Building a superpotential for a sum of two powers in two dimensions, one function at a time

In the continuum in two dimensions, H = −∇² + V(r) (ħ = 1, mass ½), with V(r) = r^(3/2) + 0.2r. Bound the lowest level E with m = 0 and with |m| = 1 by factorizing H. Errors are relative to the kinetic energy.

Bounds are rounded outwards (lower ones down, upper ones up). Errors come from the printed numbers, unless stated otherwise.

For m = 0 and any φ(r), let A = d/dr − 1/(2r) + φ. On reduced radial functions H = A†A + L, where L = V + φ′ + φ/r − φ², so E ≥ inf L (Barta), as A†A ≥ 0. If the solution of Au = 0 has a finite norm and energy, it gives the upper bound ⟨L⟩. Maximizing inf L is a convex problem. Of 33 candidate terms, each step adds the one that does best and can be rounded and proved in interval arithmetic, with near ties going to the shorter formula. A few of the others, picked by rank, are compared with it, using unrounded and uncertified optima. The tables give each step's bounds, L at a few radii, and the time to round and prove the lower bound. Errors are measured from the middle of the node count's interval.

1. Alone, r/√(4 + r²) leaves an error of 11%. Using r^(3/4) instead would make it 1.3 times as large, and using r/(4 + r²) instead would make it 2.6 times as large. With φ = 2r/√(4 + r²), L = 0.2r + r^(3/2) + 4/√(4 + r²) − 4r²/(4 + r²) − 2r²/(4 + r²)^(3/2) ≥ 1.981, tightest at r ≈ 1.3. Here u = √r exp(−2√(4 + r²)).
2. Adding r e^(−5r) removes 24% of the error. That gain would be 98% as large with r^(3/4), 80% with √(1 + r) and under 1% with 1/r. With φ = 1.9r/√(4 + r²) + 0.09r e^(−5r), L = 0.2r + r^(3/2) + 3.8/√(4 + r²) − 3.61r²/(4 + r²) − 1.9r²/(4 + r²)^(3/2) + 0.18e^(−5r) − 0.45r e^(−5r) − 0.342r²e^(−5r)/√(4 + r²) − 0.0081r²e^(−10r) ≥ 2.004, tightest at r ≈ 0.21 and 1.0. Here u = √r exp(−1.9√(4 + r²) + 0.0036e^(−5r) + 0.018r e^(−5r)).
3. Adding r e^(−0.25r²) removes 69% of the error. That gain would be 75% as large with r/(4 + r²), under 1% with √(2 + r) and under 1% with a constant. With φ = 2.55r/√(4 + r²) + 0.2r e^(−5r) − 0.311r e^(−0.25r²), φ′ = 10.2/(4 + r²)^(3/2) + (0.2 − r)e^(−5r) + 0.1555(r² − 2)e^(−0.25r²) and L ≥ 2.055, tightest at r ≈ 0.33 and 1.5.
4. Adding r e^(−2r) removes 90% of the error. That gain would be 97% as large with r/√(0.25 + r²). With φ = 2.7r/√(4 + r²) − 0.027r e^(−5r) − 0.42r e^(−0.25r²) + 0.137r e^(−2r), φ′ = 10.8/(4 + r²)^(3/2) + 0.027(5r − 1)e^(−5r) + 0.21(r² − 2)e^(−0.25r²) + 0.137(1 − 2r)e^(−2r) and L ≥ 2.0753, tightest at r ≈ 0.81 and 1.8.

A validated node count gives 2.077613 < E < 2.077614, with a kinetic energy near 0.863.
step | lower | error | upper | error | L(0.07) | L(0.42) | L(0.88) | L(1.5) | L(3) | time
1 | 1.981 | 11% | 2.0865 | 1.0% | 2.025 | 2.103 | 2.035 | 2.009 | 3.752 | 10 ms
2 | 2.004 | 8.5% | 2.097 | 2.2% | 2.030 | 2.019 | 2.010 | 2.083 | 3.986 | 30 ms
3 | 2.055 | 2.6% | 2.07813 | 0.060% | 2.185 | 2.060 | 2.081 | 2.056 | 2.709 | 50 ms
4 | 2.0753 | 0.27% | 2.07774 | 0.015% | 2.0762 | 2.0756 | 2.0755 | 2.0761 | 2.4125 | 80 ms

Refitting without one term multiplies the final unrounded error by 110 (r/√(4 + r²)), 1.5 (r e^(−5r)), 28 (r e^(−0.25r²)) and 10 (r e^(−2r)). At step 3 the dual optimum (uncertified), the lowest-energy distribution that these terms can't rule out, puts probabilities 0.501 and 0.499 at r ≈ 0.346 and 1.50. Its ⟨r⟩ ≈ 0.922 and ⟨V⟩ ≈ 1.20 compare with the true 0.950 and 1.21.

For |m| = 1, L = V + φ′ + 3φ/r − φ².

1. Alone, r^(3/4) leaves an error of 6.2%. Using r/(25 + r²) instead would make it 1.3 times as large, and using r e^(−0.04r²) instead would make it 1.4 times as large. With φ = 0.9r^(3/4), L = 3.375/r^(1/4) + 0.2r + 0.19r^(3/2) ≥ 3.697, tightest at r ≈ 1.4. Here u = r^(3/2) exp(−18r^(7/4)/35).
2. Adding r/√(25 + r²) removes 92% of the error. That gain would be 97% as large with r/(1 + r²). With φ = 0.29r^(3/4) + 2.868r/√(25 + r²), L = 1.0875/r^(1/4) + 0.2r + 0.9159r^(3/2) + 11.472/√(25 + r²) − 1.66344r^(7/4)/√(25 + r²) − 8.225424r²/(25 + r²) − 2.868r²/(25 + r²)^(3/2) ≥ 3.7879, tightest at r ≈ 0.89 and 1.9. Here u = r^(3/2) exp(−29r^(7/4)/175 − 2.868√(25 + r²)).
3. Adding r/√(0.25 + r²) removes 42% of the error. That gain would be 65% as large with r e^(−r²). With φ = 0.96r^(3/4) + 0.375r/√(25 + r²) − 0.198r/√(0.25 + r²), φ′ = 0.72/r^(1/4) + 9.375/(25 + r²)^(3/2) − 0.396/(1 + 4r²)^(3/2) and L ≥ 3.7911, tightest at r ≈ 1.0.

A validated node count gives 3.7955316 < E < 3.7955317, with a kinetic energy near 1.58.
step | lower | error | upper | error | L(0.4) | L(0.91) | L(1.4) | L(2.1) | L(3) | time
1 | 3.697 | 6.2% | 3.7984 | 0.18% | 4.372 | 3.802 | 3.697 | 3.802 | 4.152 | 10 ms
2 | 3.7879 | 0.48% | 3.79567 | 0.0088% | 3.8436 | 3.7885 | 3.7910 | 3.7897 | 3.8945 | 40 ms
3 | 3.7911 | 0.28% | 3.795566 | 0.0022% | 3.8907 | 3.7914 | 3.7921 | 3.7918 | 3.7963 | 70 ms

At step 3 the dual optimum (uncertified), the lowest-energy distribution that these terms can't rule out, puts probabilities 0.636 and 0.364 at r ≈ 1.04 and 2.26. Its ⟨r⟩ ≈ 1.48 and ⟨V⟩ ≈ 2.21 compare with the true 1.49 and 2.21.

These factorizations alone put the excitation energy between 1.7133 and 1.7203.